Closed-walk bounds for the Γ-matrix Kitaev model on a bond-depleted simple cubic lattice, K = (2, 3, 2, 3)

Spins 3/2, each with five anticommuting Hermitian matrices Γ that square to 1, sit on an infinite simple cubic lattice with 1/4 of its bonds removed. Its 3D cell has eight sites (A1 to A4, B1 to B4), and B3(−1,0,0) is B3 shifted by (−1,0,0) cells. Each cell's 18 bonds form four symmetry classes:
class 1, K₁ = 2: A1–B3, A1–B3(−1,0,0), A2–B2, A2–B2(−1,0,0), A3–B1, A3–B1(1,0,0), A4–B4, A4–B4(1,0,0) (making chains)
class 2, K₂ = 3: A1–A2(0,−1,0), A1–A2(1,−1,0), A3–A4(0,0,1), A3–A4(1,0,1) (making chains)
class 3, K₃ = 2: B1–B2, B3–B4(1,−1,1) (making dimers)
class 4, K₄ = 3: A1–B1, A2–B4, A3–B3, A4–B2 (making dimers)
A site uses a different Γ for each of its bonds in H = Σ K ΓᵢΓⱼ. Bound the ground-state energy per site, e, without assuming a flux sector.

Bounds are rounded outwards (lower ones down, upper ones up), and any percentage after “over” down. Gaps come from the printed bounds.

Kitaev's mapping turns H into free Majorana fermions with conserved bond signs uᵢⱼ = −uⱼᵢ = ±1. For the best signs, e = −⟨|ε|⟩/2, averaged over the eigenvalues ε of Mᵢⱼ = iKuᵢⱼ. Row sums show |ε| ≤ 13. The moments μₙ = ⟨εⁿ⟩ count closed walks, and odd loops cancel against their reverses. Let w₁, w₂, w₃, w₄, w₅, w₆, w₇ be the mean product of iu around these loops, from −1 (π flux) to 1:
w₁: A1–B3–A1(1,0,0)–A2(1,−1,0), four squares a cell
w₂: A1–B1–A3–B3, four squares a cell
w₃: A1–B1–A3(−1,0,0)–A4(0,0,1)–A3–B3, eight hexagons a cell
w₄: A1–B3–A3–A4(0,0,1)–A3(−1,0,0)–B3(−1,0,0), four hexagons a cell
w₅: A1–B3–A1(1,0,0)–A2(1,−1,0)–B2(0,−1,0)–A2(0,−1,0), four hexagons a cell
w₆: A1–B3–A3–B1–A3(−1,0,0)–B3(−1,0,0), four hexagons a cell
w₇: A2–B2–B1–A3(−1,0,0)–B1(−1,0,0)–B2(−1,0,0), two hexagons a cell
With ΣK² = 35 at A1 and 21 at B1,
  μ₂ = 28
  μ₄ = 1464 + 144w₁ + 144w₂
  μ₆ = 91576 + 21600w₁ + 18576w₂ + 3888w₃ + 1944w₄ + 864w₅ + 864w₆ + 192w₇
  μ₈ = 6243488 + 2398176w₁ + 1936224w₂ + 736128w₃ + 357696w₄ + 180864w₅ + 164736w₆ + 33280w₇ + 378000v
where −1 ≤ v ≤ 1 averages the 130 further loops a cell that 8 steps can trace.

Cauchy–Schwarz gives e ≥ −√μ₂/2 ≥ −2.6458. An even polynomial that touches t = |ε| from above at 4 and 7 uses more:
  116816 + 13605t² − 158t⁴ + t⁶ − 74536t = (t − 4)²(t − 7)²(149 + 22t + t²) ≥ 0.
Averaging gives 74536⟨|ε|⟩ ≤ 358020 − 1152w₁ − 4176w₂ + 3888w₃ + 1944w₄ + 864w₅ + 864w₆ + 192w₇, which is at most 371100, at w₁ = −1, w₂ = −1, w₃ = 1, w₄ = 1, w₅ = 1, w₆ = 1 and w₇ = 1. So e ≥ −92775/37268 > −2.4895.

For a trial sector, take u = 1 along each bond as listed, but −1 on A1–B3, A2–B2(−1,0,0), A3–B1, A4–B4 and A1–B1, repeated in every cell. Then w₁ = −1, w₂ = −1, w₃ = 1, w₄ = −1, w₅ = 1, w₆ = 1 and w₇ = 1, and this sector has μ₄ = 1176 and μ₆ = 55264. Hölder's inequality gives e ≤ −√(μ₂³/μ₄)/2 ≤ −2.1602, and polynomials under |ε| of degree 8 and 32 give −2.3511 and −2.4274. An uncertified band sum is −2.4282.

Any even polynomial above |ε| on [0, 13] bounds e from below once every loop is given its worst flux. A linear program picks one of each degree, and Sturm's theorem checks it. The last two columns describe the uncertified optimum, and like the gap they use the loop relations.
degree | loop types | e ≥ | with loop relations | relative gap to −2.4274 | touches at t | w₁, w₂, w₃, w₄
2 | 0 | −2.6458 | −2.6458 | 9.0% | 5.3 | –
4 | 2 | −2.5882 | −2.5882 | 6.6% | 5.0, 13.0 | −1, −1
6 | 7 | −2.4863 | −2.4516 | 1.0% | 3.2, 7.2 | −0.88, −0.88, 1, −0.88
8 | 30 | −2.4863 | −2.4464 | 0.78% | 2.9, 6.9, 13.0 | −1, −1, 1, −1
10 | 154 | −2.4863 | −2.4370 | 0.40% | 2.7, 6.5, 7.8 | −0.98, −0.98, 1, −0.98
Loops of types 1 and 4 merge into one of type 6, whose sign is their product. That relation requires −w₁ + w₄ + w₆ ≤ 1. Without the relations, the optimum at degree 6 has w₁ = −1, w₄ = 1 and w₆ = 1, which makes the left side 3.

The best lower bound is the table's entry for degree 10 with loop relations, from a separate polynomial that isn't printed. So −2.4370 ≤ e ≤ −2.4274. At degree 10 with the loop relations, w₁ ≥ −0.7 would force e ≥ −2.4272, so over 85% of those squares have π flux; and w₂ ≥ −0.81 would force e ≥ −2.4269, so over 90% of those squares have π flux; and w₃ ≤ 0.7 would force e ≥ −2.4272, so over 85% of those hexagons have zero flux. Only w₁, w₂ and w₃ were tested in this way.